Frustrating spins 1/2 and 5/2 on a vertex-sharing pair of tetrahedra

Sites 1, 2, 4, 5, 6 have spin s = 5/2; sites 3, 7 have spin s = 1/2. H = Σ J Sᵢ·Sⱼ over 12 bonds:
J = 1 on 1–3, 1–4, 2–3, 2–4, 4–5, 4–6, 5–7, 6–7
J = x on 1–2, 3–4, 4–7, 5–6
As x rises from 0, bound the first point x* at which the ground state's total spin changes.

Bounds are rounded outwards (lower ones down, upper ones up), and the intercepts and slopes of the states' lines are rounded up. Percentages come from the printed bounds.

Write H = A + xB. For x ≤ 0, Lieb–Mattis applies to the sublattices {1,2,5,6} and {3,4,7}, of spins 4×5/2 = 10 and 2×1/2 + 5/2 = 7/2, so S = 13/2. Let E be the lowest energy with S = 13/2, and F that of the other 13 sectors. Certified diagonalization (0.3 s) gives, at x = 0:
S | multiplets | energy ≥ | slope ⟨B⟩ ≤
5/2 | 426 | −22.697 | 14.438
7/2 | 466 | −25.362 | 14.556
9/2 | 450 | −28.025 | 14.671
11/2 | 394 | −30.686 | 14.784
13/2 | 314 | −33.345 | 14.893
15/2 | 226 | −28.365 | 13.595
17/2 | 146 | −22.900 | 11.443
19/2 | 85 | −14.473 | 12.495
The 6 sectors left out have energy ≥ −20.031.

Split B into solvable pieces, with S(…) summing spins:
  S₄·S(3,7) ≥ −1×(5/2 + 1) = −3.5
  S₁·S₂ ≥ −(5/2)×(5/2 + 1) = −8.75; likewise S₅·S₆
So B ≥ −3.5 − 2×8.75 = −21. By Weyl, F ≥ −30.686 − 21x while E's state at x = 0 gives E ≤ −33.344 + 14.893x, so x* ≥ 2.658/35.893 ≥ 0.0740.

E and F are concave, so they lie above their chords and below their states' lines ⟨A⟩ + x⟨B⟩. The spin holds while one of E's lines is under F's chords, and has changed once one of F's lines is under E's chords. A coarse scan first finds the spin changed at x = 1, so start there.
x = 1: E ≥ −18.501 with line −18.222 − 0.277x, and F ≥ −24.501 (S = 1/2) with line −5.666 − 18.833x.
  −33.344 + 14.893x minus F's chord is −2.658 at 0 and 6.05 at 1, so x* ≥ 1×2.658/8.708 ≥ 0.30.
  −5.666 − 18.833x minus E's chord is 27.679 at 0 and −5.998 at 1, so x* ≤ 1×27.679/33.677 ≤ 0.83.
x = 0.5: E ≥ −25.908 with line −33.332 + 14.85x, and F ≥ −25.399 (S = 11/2) with line −30.318 + 9.839x.
  [0, 0.5] is safe: at worst, at 0.5, −25.907 < −25.399.
  −33.332 + 14.85x minus F's chord is −0.508 at 0.5 and 6.019 at 1, so x* ≥ 0.5 + 0.5×0.508/6.527 ≥ 0.538.
  −30.318 + 9.839x minus E's chord is 0.5095 at 0.5 and −1.978 at 1, so x* ≤ 0.5 + 0.5×0.5095/2.4875 ≤ 0.603.
x = 0.65: E ≥ −23.682 with line −33.321 + 14.832x, and F ≥ −24.169 (S = 9/2) with line −27.292 + 4.807x.
  −33.332 + 14.85x minus F's chord is −0.508 at 0.5 and 0.4895 at 0.65, so x* ≥ 0.5 + 0.15×0.508/0.9975 ≥ 0.576.
  −27.292 + 4.807x minus E's chord is 1.0195 at 0.5 and −0.48545 at 0.65, so x* ≤ 0.5 + 0.15×1.0195/1.50495 ≤ 0.602.
x = 0.59: E ≥ −24.5716 with line −33.3266 + 14.8391x, and F ≥ −24.5137 (S = 11/2) with line −30.3111 + 9.8264x.
  [0.5, 0.59] is safe: at worst, at 0.59, −24.571 < −24.514.
  −33.3266 + 14.8391x minus F's chord is −0.057831 at 0.59 and 0.487815 at 0.65, so x* ≥ 0.59 + 0.06×0.057831/0.545646 ≥ 0.5963.
  −27.292 + 4.807x minus E's chord is 0.11573 at 0.59 and −0.48545 at 0.65, so x* ≤ 0.59 + 0.06×0.11573/0.60118 ≤ 0.6016.
x = 0.605: E ≥ −24.3491 with line −33.3255 + 14.8372x, and F ≥ −24.3853 (S = 9/2) with line −27.2978 + 4.8141x.
  −33.3255 + 14.8372x minus F's chord is −0.057852 at 0.59 and 0.036306 at 0.605, so x* ≥ 0.59 + 0.015×0.057852/0.094158 ≥ 0.5992.
  −27.2978 + 4.8141x minus E's chord is 0.114119 at 0.59 and −0.0361695 at 0.605, so x* ≤ 0.59 + 0.015×0.114119/0.1502885 ≤ 0.6014.
x = 0.6: E ≥ −24.4233 with line −33.3258 + 14.8378x, and F ≥ −24.4154 (S = 11/2) with line −30.3102 + 9.8249x.
  [0.59, 0.6] is safe: at worst, at 0.6, −24.423 < −24.416.
  −33.3255 + 14.8372x minus F's chord is −0.00778 at 0.6 and 0.036306 at 0.605, so x* ≥ 0.6 + 0.005×0.00778/0.044086 ≥ 0.6008.

So 0.6008 ≤ x* ≤ 0.6014. The width is 0.10% of the lower end, and Weyl's bound reached 12% of that end. To first order in x, S = 17/2 would cross at (−22.9 + 33.345)/(14.893 − 11.443) ≈ 3.03. Classical spins start to cant near 0.600. Further diagonalization finds a ground state with S = 9/2 at x = 0.603; S = 1/2, 3/2 or 5/2 (tied to rounding) at x = 1; S = 1/2 at x = 1.5 and 2; S = 1/2 or 3/2 (tied to rounding) at x = 3; S = 3/2 at x = 5 and 10.